One electron on the bare nuclei of C₂H₆FN (SMILES CNCF)

The 10 nuclei of C₂H₆FN are fixed by this idealized Z-matrix, in bohr and degrees:
C1
N2 C1 2.75
C3 N2 2.75 C1 110
F4 C3 2.55 N2 108 C1 −65
H5 C1 2.05 N2 109 C3 180
H6 C1 2.05 N2 111 C3 −60
H7 C1 2.05 N2 112 C3 60
H8 N2 1.95 C1 108 H5 65
H9 C3 2.05 N2 113 C1 55
H10 C3 2.05 N2 110 C1 175
One nonrelativistic electron in ℝ³ has H = −½Δ − Σ Zᵢ/rᵢ in atomic units. We enclose the deepest levels of this ion, C₂H₆FN³³⁺.

Bounds are rounded outwards (lower ones down, upper ones up). Percentages come from the printed numbers.

Near a nucleus Z, the other 9 attract by Φ + U₁ + U₂ + …, where the multipole Uₗ has the angular mean square (Mₗrˡ)²/(2l+1), so M₁ is the field. Its 1s level should be near e = −Z²/2 − Φ. Distances are shown rounded, but all sums use them unrounded.
C1: Φ = 7/2.75 + 6/4.51 + 9/5.23 + 3×1/2.05 + 1/3.83 + 1/4.98 + 1/6.29 ≈ 7.683, so e ≈ −25.683. The fields, 0.93 from N2, 0.33 from F4, 0.30 from C3, 0.24 from H5 and 5 more, combine to M₁ = 1.29; M₂ = 0.297 and M₃ = 0.222.
N2: Φ = 2×6/2.75 + 9/4.29 + 1/3.93 + 1/3.98 + 1/3.999 + 1/1.95 + 1/4.02 + 1/3.95 ≈ 8.232, so e ≈ −32.732. The fields, 0.79 from C1, 0.79 from C3, 0.49 from F4, 0.26 from H8 and 5 more, combine to M₁ = 1.35; M₂ = 0.300 and M₃ = 0.224.
C3: Φ = 6/4.51 + 7/2.75 + 9/2.55 + 1/6.28 + 1/4.998 + 1/5.03 + 1/3.78 + 2×1/2.05 ≈ 9.205, so e ≈ −27.205. The fields, 1.4 from F4, 0.93 from N2, 0.30 from C1, 0.24 from H9 and 5 more, combine to M₁ = 1.41; M₂ = 0.387 and M₃ = 0.349.
F4: Φ = 6/5.23 + 7/4.29 + 6/2.55 + 1/7.05 + 1/6.01 + 1/4.68 + 1/4.50 + 1/3.74 + 1/3.78 ≈ 6.408, so e ≈ −46.908. The fields, 0.92 from C3, 0.38 from N2, 0.22 from C1, 0.071 from H9 and 5 more, combine to M₁ = 1.59; M₂ = 0.429 and M₃ = 0.142.

Cutting space into disjoint balls and their exterior, with Neumann conditions, lowers every level. For a nucleus alone in a ball of radius d, the slopes of hydrogen's regular s and p solutions at Zd give floors, in units of Z²: F (d = 1.2) has its first two levels above −0.501×81 and −0.136×81; N (d = 0.8) has its first two levels above −0.503×49 and −0.181×49; C (d = 0.9) has its first two levels above −0.504×36 and −0.183×36; H (d = 0.6) has no level under −2.557. In F4's ball the others attract by at most Σ Z/(distance − 1.2) ≈ 6/4.03 + 7/3.09 + 6/1.35 + 1/5.85 + 1/4.81 + 1/3.48 + 1/3.30 + 1/2.54 + 1/2.58, which rounds up to 10.0. The exterior's potential is harmonic, so it is lowest on some ball's surface. For each ball, here are that attraction, the floors under its first two levels, and the floor under the potential on its surface.
ball | others | first | second | surface
C1 | 11.0 | −29.2 | −17.6 | −17.7
N2 | 11.2 | −35.9 | −20.1 | −20.0
C3 | 13.7 | −31.9 | −20.3 | −20.4
F4 | 10.0 | −50.6 | −21.1 | −17.5
H8 (the worst H) | 12.5 | −15.1 | – | −14.2
So at most 4 levels lie under ρ = −21.1, set by F4's second level, and the ground energy is at least −50.6, against −578 for the united atom.

With that count, Temple's lower bound lies about σ²/(−21.1 − e) under the energy of a trial function with variance σ². A plain 1s has σ² ≈ M₁²/Z² + 9M₂²/2Z⁴ + 45M₃²/Z⁶. The factor 1 + Σ Uₗ(1/(lZ²) + r/((l+1)Z)), over l ≤ L, cancels those multipoles and gains about 9M₁²/4Z⁴ + 15M₂²/2Z⁶ + 525M₃²/8Z⁸.
C1: σ² ≈ 1.29²/36 + 0.297²/288 + 0.222²/1037 ≈ 0.047, and with every remainder bounded it is at most 0.048, costing 0.048/4.58 = 0.010. Polarizing gains 0.0029 + 1.4×10⁻⁵ + 1.9×10⁻⁶, and leaves σ² ≤ 0.00067, 0.00016, 9.6×10⁻⁵ for L = 1, 2, 3.
N2: σ² ≈ 1.35²/49 + 0.300²/534 + 0.224²/2614 ≈ 0.037, and with every remainder bounded it is at most 0.038, costing 0.038/11.6 = 0.0033. Polarizing gains 0.0017 + 5.7×10⁻⁶ + 5.7×10⁻⁷, and leaves σ² ≤ 0.00022, 4.8×10⁻⁵, 2.5×10⁻⁵ for L = 1, 2, 3.
C3: σ² ≈ 1.41²/36 + 0.387²/288 + 0.349²/1037 ≈ 0.056, and with every remainder bounded it is at most 0.057, costing 0.057/6.11 = 0.0093. Polarizing gains 0.0035 + 2.4×10⁻⁵ + 4.8×10⁻⁶, and leaves σ² ≤ 0.00090, 0.00029, 0.00014 for L = 1, 2, 3.
F4: σ² ≈ 1.59²/81 + 0.429²/1458 + 0.142²/11810 ≈ 0.031, and with every remainder bounded it is at most 0.032, costing 0.032/25.8 = 0.0012. Polarizing gains 0.00087 + 2.6×10⁻⁶ + 3.1×10⁻⁸, and leaves σ² ≤ 0.00017, 8.1×10⁻⁶, 5.8×10⁻⁶ for L = 1, 2, 3.

Lehmann's method treats the 4 functions together: if (H−λ)(H−ρ) is negative on the span of m of them, m levels lie between λ and ρ. Terms between sites are bounded by Cauchy–Schwarz. This and Ritz's upper bounds take 0.4 s of interval arithmetic. The table has each level's enclosure without polarization, its widths before rounding as L grows, and the best enclosure.
level | near | L=0 | widths at L=1, 2, 3 | best | width/Φ
1 | F4 | [−46.9096, −46.9083] | 6×10⁻⁶, 3×10⁻⁷, 2×10⁻⁷ | [−46.9092024, −46.9092021] | 5×10⁻⁶%
2 | N2 | [−32.7358, −32.7324] | 2×10⁻⁵, 4×10⁻⁶, 2×10⁻⁶ | [−32.734204, −32.734201] | 4×10⁻⁵%
3 | C3 | [−27.2145, −27.2051] | 0.0001, 5×10⁻⁵, 2×10⁻⁵ | [−27.20866, −27.20863] | 0.0003%
4 | C1 | [−25.694, −25.683] | 0.0001, 3×10⁻⁵, 2×10⁻⁵ | [−25.68612, −25.68609] | 0.0004%

The C levels spread over at least 1.52, from C3 up to C1. To more digits C3's e is in [−27.2051304, −27.2051303], so level 3 lies between 0.00349 and 0.00353 below it. The balls' −50.6 was 7.9% too low.